Choosing moments to bound the energy of [5]radialene in the Hubbard model

The molecule is C₁₀H₁₀, with the SMILES C=C1C(=C)C(=C)C(=C)C1=C. Its 10 carbons, numbered in that order, have one π orbital each, and the 10 bonds are 1–2–3–4, 5–6, 7–8, 9–10, 2–9, 3–5, 5–7 and 7–9. The Hamiltonian is H = −t Σ hᵢⱼ + U Σ nᵢ↑nᵢ↓, where hᵢⱼ = Σσ (c†ᵢσ cⱼσ + h.c.) hops along a bond. Here t = 1 and U = 3, so energies are in units of t.

E₀ is the lowest energy of this finite lattice model with 10 π electrons. Which of 11 families of constraints raise a lower bound on it most cheaply?

Bounds are rounded outwards (lower ones down, upper ones up). Unless stated otherwise, gaps and percentages come from the printed numbers.

The Hückel levels are −2.414, −1.356 (twice), −0.477 (twice), 0.414, 0.738 (twice) and 2.095 (twice), so 10 free electrons close a shell below a gap of 0.891, at a total of −12.16. With the interaction, the best determinant found, which breaks spin symmetry with |n↑ − n↓| up to 0.80, gives E₀ ≤ −5.4402, and a Lanczos vector of spin 0 over 63,504 determinants gives E₀ ≤ −6.6713. Their difference, 1.2311, serves as the correlation energy.

A ground state makes the matrix ⟨A†B⟩ positive semidefinite for A, B in any list of operators, and has ⟨A†(Σnᵢ − 10)⟩ = 0, so the least ⟨H⟩ under these conditions is a lower bound. The first list has 1, cᵢσ, nᵢ, nᵢ↑nᵢ↓, cᵢ↑cᵢ↓, the spins Sᵢ and their adjoints. Averaging over spin rotations and the 10 permutations of the atoms that preserve H leaves 49 unknown moments, and the bound is −12.1597. No state has the optimal moments found. They make atom 2 empty, single and double with probabilities p₀ = 0.000, p₁ = 1.000 and p₂ = 0.000, for which Cauchy–Schwarz limits √(⟨h₁₂⟩² + ⟨h₂₃⟩² + ⟨h₂₉⟩²) to √(8p₁)(√p₀ + √p₂) = 0.00, yet they have √(1.670² + 0.762² + 0.762²) = 1.99.

At atom 2 the equations of motion are
  [c₂↑, H] = −c₁↑ − c₃↑ − c₉↑ + 3n₂↓c₂↑,
  [n₂↓c₂↑, H] = 3n₂↓c₂↑ − (n₂↓c₁↑ − S⁻₂c₁↓ + c†₁↓c₂↑c₂↓) − (n₂↓c₃↑ − S⁻₂c₃↓ + c†₃↓c₂↑c₂↓) − (n₂↓c₉↑ − S⁻₂c₉↓ + c†₉↓c₂↑c₂↓).
They suggest some of these 11 candidates, each taken together with adjoints, spin-rotated images and i ↔ j:
- Hubbard operators: nᵢ↓cᵢ↑ on the 10 atoms
- bond hops: c†ᵢσ cⱼσ′ on the 10 bonds
- bond pairs: cᵢσ cⱼσ′ on the 10 bonds
- spin-dressed electrons: Sᶻᵢcⱼ↑ + S⁻ᵢcⱼ↓ on the 10 bonds
- charge-dressed electrons: nᵢcⱼ↑ on the 10 bonds
- pair-dressed holes: c†ⱼ↓cᵢ↑cᵢ↓ on the 10 bonds
- spin-3/2 operators: S⁺ᵢcⱼ↓ on the 10 bonds
- distant charge dressings: nᵢcₖ↑ on the 15 pairs i, k two bonds apart
- distant pair dressings: c†ₖ↓cᵢ↑cᵢ↓ on the 15 pairs i, k two bonds apart
- three-site operators: the spin-½ parts of c†cc, one factor per atom, on the 15 connected triples
- stationarity conditions: ⟨[H, A†B]⟩ = 0, true of any eigenstate, for A and B of the form cᵢ↑ or nᵢ↓cᵢ↑

Each round tries every candidate left. The table gives the share of the remaining gap that it closes, and in brackets the moments that it adds. Of those that close at least 2% and a third of the round's largest share, the best per added moment is kept. A row ends when its family is kept. We stop after six rounds. Figures for sets whose bounds aren't printed use unrounded values.

candidate | round 1 | round 2 | round 3 | round 4 | round 5 | round 6
Hubbard operators | 88% (17)
bond hops | 82% (54) | <0.1% (51) | 18% (46) | 0.1% (46) | 5% (14) | 1% (10)
bond pairs | 54% (25) | 0% (22) | 0% (20) | 0% (20) | 3% (6) | 1% (6)
spin-dressed electrons | 0% (42) | 61% (53)
charge-dressed electrons | 64% (42) | 20% (53) | 10% (78) | 6% (78) | 24% (139)
pair-dressed holes | 56% (39) | 9% (52) | 8% (77) | 5% (77) | 17% (143) | 27% (163)
spin-3/2 operators | 0% (31) | 0% (27) | 27% (15)
distant charge dressings | 0.3% (75) | 6% (91) | 1% (139) | 0.4% (139) | 9% (279) | 16% (274)
distant pair dressings | 0.1% (72) | 3% (93) | 1% (133) | 0.4% (133) | 6% (276) | 9% (304)
three-site operators | 0% (359) | 15% (427) | 47% (543) | 28% (540)
stationarity conditions | 0% (16) | <0.1% (12) | 1% (12) | 1% (12) | 6% (6) | 3% (6)

round | added | moments | largest block | seconds for the kept set | E₀ ≥ | gap/correlation energy
1 | Hubbard operators | 66 | 12 | 0.03 | −7.3155 | 52%
2 | spin-dressed electrons | 119 | 23 | 0.05 | −6.9257 | 21%
3 | spin-3/2 operators | 134 | 23 | 0.07 | −6.8582 | 15%
4 | three-site operators | 674 | 68 | 1.4 | −6.8052 | 11%
5 | charge-dressed electrons | 813 | 79 | 2.0 | −6.7732 | 8.3%
6 | pair-dressed holes | 976 | 90 | 3.0 | −6.7455 | 6.0%

The spin-dressed electrons work together with the Hubbard operators: they raise the bound by under 0.001 in round 1, but by 0.3898 in round 2. Once the Hubbard operators are in, the gain from bond hops falls from 4.500 to under 0.001. Leaving one family out of the final set multiplies its gap by 1.99 (Hubbard operators), 2.8 (spin-dressed electrons), 1.00 (spin-3/2 operators), 1.82 (three-site operators), 1.50 (charge-dressed electrons) and 1.37 (pair-dressed holes).

Here are some uncertified moments of the optima found, beside the symmetry-averaged trial state's. Spin correlations are left out where the energy needn't fix them yet.

moment | round 1 | round 2 | round 6 | trial state
⟨n₁⟩ | 1.000 | 0.998 | 0.998 | 0.998
⟨n₂⟩ | 1.000 | 1.002 | 1.002 | 1.002
⟨n₁↑n₁↓⟩ | 0.072 | 0.087 | 0.095 | 0.101
⟨n₂↑n₂↓⟩ | 0.131 | 0.142 | 0.146 | 0.147
⟨h₁₂⟩ | 1.266 | 1.315 | 1.340 | 1.391
⟨h₂₃⟩ | 0.807 | 0.758 | 0.733 | 0.686
⟨S₁·S₂⟩ | – | −0.433 | −0.425 | −0.444
⟨S₂·S₃⟩ | – | −0.177 | −0.121 | −0.100

The mean occupations per one-electron orbital, each rounded on its own, are:

level | round 1 | round 2 | round 6 | trial state
−2.414 | 1.954 | 1.923 | 1.926 | 1.915
−1.356 | 1.873 | 1.868 | 1.858 | 1.853
−0.477 | 1.537 | 1.629 | 1.647 | 1.698
0.414 | 0.518 | 0.439 | 0.419 | 0.328
0.738 | 0.296 | 0.236 | 0.233 | 0.230
2.095 | 0.057 | 0.086 | 0.090 | 0.098

With the multipliers checked in interval arithmetic, the families kept give −6.7455 ≤ E₀ ≤ −6.6713. For other values of U, here is the bracket with the first list and Hubbard operators, and the share of it that one more family closes.

U | 1 | 2 | 4 | 8 | 16
E₀ ≤ | −9.896 | −8.084 | −5.585 | −3.208 | −1.671
E₀ ≥ | −10.024 | −8.477 | −6.409 | −4.179 | −2.364
bond hops | 0% | 0% | 1% | 3% | 2%
bond pairs | 0% | 0% | 0% | 0% | 0%
spin-dressed electrons | 64% | 62% | 60% | 64% | 69%
charge-dressed electrons | 30% | 22% | 19% | 20% | 18%
pair-dressed holes | 16% | 11% | 8% | 5% | 3%
spin-3/2 operators | 0% | 0% | 0% | 0% | 0%
distant charge dressings | 14% | 9% | 4% | 1% | 0.2%
distant pair dressings | 8% | 5% | 2% | 1% | 0.1%
three-site operators | 20% | 17% | 14% | 11% | 5%
stationarity conditions | 0% | <0.1% | <0.1% | 0% | 0%